Freezing one spin at a time: a lower bound for an open chain of 7 sites in the Hubbard model

The seven sites have one orbital each, and the six bonds are 1–2–…–7. The Hamiltonian is H = −t Σ hᵢⱼ + Σ εᵢnᵢ + U Σ nᵢ↑nᵢ↓, where hᵢⱼ = Σσ (c†ᵢσ cⱼσ + h.c.) hops along a bond. Here t = 1 and U = 4, so energies are in units of t. The site energy εᵢ is 3 on sites 3 and 5, and 0 elsewhere.

We bound E₀, the lowest energy of this finite lattice model with six electrons, from below using only 7×7 matrices.

Bounds are rounded outwards (lower ones down, upper ones up), unless marked “about”. Gaps and percentages come from the printed numbers.

The one-electron levels are −1.214, −1.128, −0.485, 0.798, 0.892, 3.330 and 3.807, so six free electrons close a shell below a gap of 1.283. Minimizing the one-body part and the interaction separately gives about −5.65. From above, the best determinant found, which breaks spin symmetry with |n↑ − n↓| up to 0.86, gives −0.281 and a Lanczos vector of spin 0 over 1225 determinants gives E₀ ≤ −1.212, a correlation energy of 0.931.

Every multiplet has a state with three electrons of each spin. Write H = H↑ + H↓, where H↑ has the up spins' one-body terms and half of the interaction. The down electrons don't move in H↑ (a Falicov–Kimball model), so its minimum is found by freezing them on three sites, raising those by 2, and filling the lowest three levels. H↓ has the same minimum. There are 35 patterns, in 19 symmetry classes, and all were bounded in interval arithmetic in <0.01 s. These are the lowest eight and the highest two. A bond is cut if just one of its ends holds a frozen electron.

frozen on | equivalent patterns | bonds cut | moving electrons there | energy ≥
{1, 3, 5} | 2 | 5 | 0.23 | −2.0254
{2, 3, 5} | 2 | 4 | 0.25 | −1.9149
{1, 3, 7} | 2 | 4 | 0.31 | −1.6561
{1, 5, 6} | 2 | 3 | 0.33 | −1.5448
{1, 3, 6} | 2 | 5 | 0.36 | −1.5092
{2, 3, 6} | 2 | 4 | 0.37 | −1.3968
{3, 4, 5} | 1 | 2 | 0.17 | −1.3625
{1, 3, 4} | 2 | 3 | 0.28 | −1.0193
{2, 4, 6} | 1 | 6 | 0.93 | −0.0929
{1, 2, 4} | 2 | 3 | 0.91 | 0.1840

With {1, 3, 5} frozen, the filled levels are −1.105, −0.650 and −0.270, and the next is 0.905. Before rounding, the filled levels add up to the table's first energy, so E₀ ≥ 2×(−2.0254) = −4.0508. That closes 36% of the distance from −5.65 to the upper bound and leaves 305% of the correlation energy.

Nothing yet makes the frozen and the moving electrons share one density, as the two spins do at Sᶻ = 0 in any multiplet. Adding Σ wᵢ(nᵢ↑ − nᵢ↓) to H↑ and subtracting it from H↓ leaves H unchanged, and keeps the halves mirror images. A moving electron now pays wᵢ and a frozen one −wᵢ. The table gives mean densities per spin and site for the pattern above, each rounded on its own, and tuned values of w, with w₁ = 0.

equivalent sites | frozen | moving | trial state | w
1, 7 | 1/2 | 0.30 | 0.49 | 0
2, 6 | 0 | 0.69 | 0.50 | 0.07
3, 5 | 1 | 0.05 | 0.21 | −0.8
4 | 0 | 0.93 | 0.59 | 0.23

lowest patterns now | bonds cut | filled levels' sum ≥ | Σw over the pattern | energy ≥
{1, 3, 7} | 4 | −1.5019 | −0.8 | −0.7019
{2, 4, 6} | 6 | −0.3268 | 0.37 | −0.6968
{1, 5, 6} | 3 | −1.4248 | −0.73 | −0.6948
{1, 4, 6} | 5 | −0.3947 | 0.3 | −0.6947
{1, 3, 6} | 5 | −1.3908 | −0.73 | −0.6608
{2, 3, 6} | 4 | −1.3102 | −0.66 | −0.6502

So E₀ ≥ 2×(−0.7019) = −1.4038, and the gap shrinks by 93%, to 21% of the correlation energy. For other U and electron numbers N the same steps give:

U | N | a lowest pattern at w = 0 | bonds cut | E₀ ≥ | with tuned w | E₀ ≤ (determinant)
−4 | 6 | {2, 4, 6} | 6 | −14.989 | −14.560 | −14.073
0.5 | 6 | {1, 3, 5} | 5 | −5.352 | −4.859 | −4.819
2 | 6 | {1, 3, 5} | 5 | −4.650 | −2.971 | −2.429
8 | 6 | {1, 3, 5} | 5 | −3.409 | −0.016 | 1.304
16 | 6 | {1, 3, 5} | 5 | −2.868 | 0.793 | 1.920
4 | 2 | {1} | 1 | −2.361 | −2.358 | −2.342
4 | 4 | {3, 4} | 2 | −4.462 | −3.587 | −2.545
4 | 8 | {1, 2, 3, 5} | 3 | 0.634 | 4.699 | 5.855
4 | 10 | {2, 3, 4, 5, 6} | 2 | 9.758 | 13.500 | 14.213
4 | 12 | {1, 2, 3, 4, 5, 6} | 1 | 24.390 | 24.738 | 24.818